Freezing one spin at a time: a lower bound for a triakis tetrahedron in the Hubbard model

The eight sites have one orbital each, and the 18 bonds are 1–2–3–4, 1–3, 1–4, 1–5, 1–6, 1–7, 2–4, 2–5, 2–6, 2–8, 3–5, 3–7, 3–8, 4–6, 4–7 and 4–8. The Hamiltonian is H = −t Σ hᵢⱼ + U Σ nᵢ↑nᵢ↓, where hᵢⱼ = Σσ (c†ᵢσ cⱼσ + h.c.) hops along a bond. Here t = −1 and U = 8, so energies are in units of |t|.

We bound E₀, the lowest energy of this finite lattice model with eight electrons, from below using only 8×8 matrices.

Bounds are rounded outwards (lower ones down, upper ones up), unless marked “about”. Gaps and percentages come from the printed numbers.

The one-electron levels are −1.854, −1.618 (three times), 0.618 (three times) and 4.854, so eight free electrons close a shell below a gap of 2.236. Minimizing the one-body part and the interaction separately gives about −13.42. From above, the best determinant found, which breaks spin symmetry with |n↑ − n↓| up to 0.90, gives −3.040 and a Lanczos vector of spin 0 over 4900 determinants gives E₀ ≤ −3.812, a correlation energy of 0.772.

Every multiplet has a state with four electrons of each spin. Write H = H↑ + H↓, where H↑ has the up spins' one-body terms and half of the interaction. The down electrons don't move in H↑ (a Falicov–Kimball model), so its minimum is found by freezing them on four sites, raising those by 4, and filling the lowest four levels. H↓ has the same minimum. There are 70 patterns, in 9 symmetry classes, and all were bounded in interval arithmetic in <0.01 s. A bond is cut if just one of its ends holds a frozen electron.

frozen on | equivalent patterns | bonds cut | moving electrons there | energy ≥
{5, 6, 7, 8} | 1 | 12 | 0.53 | −3.1192
{2, 5, 6, 7} | 12 | 11 | 0.46 | −2.5346
{3, 4, 5, 6} | 6 | 12 | 0.31 | −2.1554
{1, 3, 5, 6} | 24 | 10 | 0.42 | −2.1182
{1, 2, 3, 5} | 4 | 9 | 0.43 | −2.0351
{1, 2, 3, 4} | 1 | 12 | 0.37 | −2.0181
{1, 2, 5, 6} | 6 | 8 | 0.48 | −1.9192
{1, 2, 4, 5} | 12 | 11 | 0.33 | −1.9116
{1, 5, 6, 7} | 4 | 9 | 0.37 | −1.8806

With {5, 6, 7, 8} frozen, the filled levels are −1.193 (three times) and 0.459, and the next is 4.193. No pattern cuts more than its 12 bonds. Before rounding, the filled levels add up to the table's first energy, so E₀ ≥ 2×(−3.1192) = −6.2384. That closes 75% of the distance from −13.42 to the upper bound and leaves 314% of the correlation energy.

Nothing yet makes the frozen and the moving electrons share one density, as the two spins do at Sᶻ = 0 in any multiplet. Adding Σ wᵢ(nᵢ↑ − nᵢ↓) to H↑ and subtracting it from H↓ leaves H unchanged, and keeps the halves mirror images. A moving electron now pays wᵢ and a frozen one −wᵢ. The table gives mean densities per spin and site for the pattern above, each rounded on its own, and tuned values of w, with w₁ = 0.

equivalent sites | frozen | moving | trial state | w
1, 2, 3, 4 | 0 | 0.87 | 0.49 | 0
5, 6, 7, 8 | 1 | 0.13 | 0.51 | −0.15

lowest patterns now | bonds cut | filled levels' sum ≥ | Σw over the pattern | energy ≥
{5, 6, 7, 8} | 12 | −3.1993 | −0.6 | −2.5993
{1, 2, 3, 4} | 12 | −2.5640 | 0 | −2.5640
{1, 2, 3, 5} | 9 | −2.4473 | −0.15 | −2.2973
{2, 5, 6, 7} | 11 | −2.7092 | −0.45 | −2.2592
{1, 2, 4, 5} | 11 | −2.3321 | −0.15 | −2.1821
{3, 4, 5, 6} | 12 | −2.4563 | −0.3 | −2.1563

So E₀ ≥ 2×(−2.5993) = −5.1986, and the gap shrinks by 43%, to 180% of the correlation energy. For other U and electron numbers N the same steps give:

U | N | a lowest pattern at w = 0 | bonds cut | E₀ ≥ | with tuned w | E₀ ≤ (determinant)
−4 | 8 | {1, 2, 3, 4} | 12 | −24.900 | −23.969 | −22.989
0.5 | 8 | {5, 6, 7, 8} | 12 | −12.676 | −12.419 | −12.372
2 | 8 | {5, 6, 7, 8} | 12 | −10.810 | −9.947 | −9.293
4 | 8 | {5, 6, 7, 8} | 12 | −8.900 | −7.705 | −5.751
16 | 8 | {5, 6, 7, 8} | 12 | −3.469 | −2.940 | −1.513
8 | 2 | {1} | 6 | −3.661 | −3.580 | −3.472
8 | 4 | {1, 2} | 10 | −6.829 | −6.766 | −6.708
8 | 6 | {1, 5, 6} | 8 | −8.292 | −7.689 | −5.945
8 | 10 | {2, 3, 5, 6, 7} | 11 | 6.854 | 6.926 | 9.035
8 | 12 | {1, 2, 3, 4, 5, 6} | 6 | 21.711 | 22.224 | 23.368
8 | 14 | {1, 2, 3, 4, 5, 6, 7} | 3 | 38.603 | 39.002 | 39.452